A particle in a wavy disc with the harmonics 2 and 4

A hard wall follows (0.8ρ cos t, ρ sin t), with ρ = 1 − 0.15 cos 2t − 0.1 cos 4t. Bound the lowest eigenvalue λ of the continuum −∇² inside.

Bounds, including those on the sums u and v, are rounded outwards (lower ones down, upper ones up). Percentages come from the printed bounds.

The area is 0.813π, so Faber–Krahn gives λ ≥ 7.113. In polar coordinates, these two sums solve −∇²ψ = k²ψ exactly, for k = 2.8 and 3.02:

u = J₀(2.8r) − 0.95 J₂(2.8r) cos 2θ − 2 J₄(2.8r) cos 4θ − 6 J₆(2.8r) cos 6θ
v = J₀(3.02r) − 0.98 J₂(3.02r) cos 2θ − 1.5 J₄(3.02r) cos 4θ − 4.4 J₆(3.02r) cos 6θ

Along the part of the wall that symmetry doesn't repeat, with each term rounded to four decimals and left out if that gives zero:

t | r, θ | u on the wall | v on the wall
0° | 0.600, 0.0° | 0.4095 − 0.2630 − 0.0360 − 0.0026 = 0.1079 | 0.3330 − 0.3029 − 0.0357 − 0.0030 = −0.0086
7.5° | 0.618, 9.3° | 0.3808 − 0.2601 − 0.0318 − 0.0017 = 0.0872 | 0.3018 − 0.2988 − 0.0315 − 0.0020 = −0.0305
15° | 0.668, 18.5° | 0.2985 − 0.2451 − 0.0147 + 0.0018 = 0.0405 | 0.2133 − 0.2792 − 0.0145 + 0.0020 = −0.0784
22.5° | 0.744, 27.4° | 0.1761 − 0.2035 + 0.0262 + 0.0088 = 0.0076 | 0.0844 − 0.2286 + 0.0257 + 0.0099 = −0.1086
30° | 0.833, 35.8° | 0.0381 − 0.1256 + 0.0935 + 0.0141 = 0.0201 | −0.0562 − 0.1384 + 0.0906 + 0.0158 = −0.0882
37.5° | 0.921, 43.8° | −0.0874 − 0.0181 + 0.1633 + 0.0038 = 0.0616 | −0.1779 − 0.0195 + 0.1564 + 0.0042 = −0.0368
45° | 0.996, 51.3° | −0.1805 + 0.0995 + 0.1904 − 0.0285 = 0.0809 | −0.2628 + 0.1046 + 0.1804 − 0.0313 = −0.0091
52.5° | 1.048, 58.5° | −0.2367 + 0.2083 + 0.1456 − 0.0598 = 0.0574 | −0.3105 + 0.2150 + 0.1369 − 0.0656 = −0.0242
60° | 1.073, 65.2° | −0.2617 + 0.2994 + 0.0423 − 0.0590 = 0.0210 | −0.3306 + 0.3060 + 0.0396 − 0.0644 = −0.0494
67.5° | 1.077, 71.7° | −0.2648 + 0.3705 − 0.0768 − 0.0240 = 0.0049 | −0.3330 + 0.3782 − 0.0719 − 0.0262 = −0.0529
75° | 1.067, 77.9° | −0.2556 + 0.4210 − 0.1731 + 0.0200 = 0.0123 | −0.3258 + 0.4314 − 0.1622 + 0.0218 = −0.0348
82.5° | 1.055, 84.0° | −0.2441 + 0.4507 − 0.2301 + 0.0509 = 0.0274 | −0.3165 + 0.4640 − 0.2161 + 0.0557 = −0.0129
90° | 1.050, 90.0° | −0.2390 + 0.4605 − 0.2483 + 0.0614 = 0.0346 | −0.3124 + 0.4749 − 0.2334 + 0.0672 = −0.0037

A fine grid with a bound on the second derivative proves u ≥ 0.0047 and v ≤ −0.0036 on the whole wall. As v(0) = 1, a nodal domain of v lies inside, so λ ≤ 3.02² = 9.1204. If u were negative somewhere inside, that nodal domain would have the level 2.8², and so by Faber–Krahn an area of at least 0.7376π. For r ≤ 0.3, |Jₘ(x)| ≤ (x/2)ᵐ/m! gives u ≥ J₀(0.84) − 0.087 > 0. The remaining area 0.723π is too small. So u is positive, and by Barta λ ≥ 2.8² = 7.84. Linear programs for the coefficients, which must leave a margin for the gaps in the grid, give:

highest order | lower | upper | gap/upper | time
0 | 4.9 | 16.1 | 70% | 0.2 s
2 | 6.6 | 10.5 | 37% | 0.3 s
4 | 7.75 | 9.20 | 16% | 0.3 s
8 | 8.12 | 8.76 | 7.3% | 0.4 s
14 | 8.30 | 8.56 | 3.0% | 0.5 s
22 | 8.37 | 8.50 | 1.5% | 0.7 s
34 | 8.37 | 8.50 | 1.5% | 1.2 s

The best lower bound, 8.37, beats Faber–Krahn by 18%.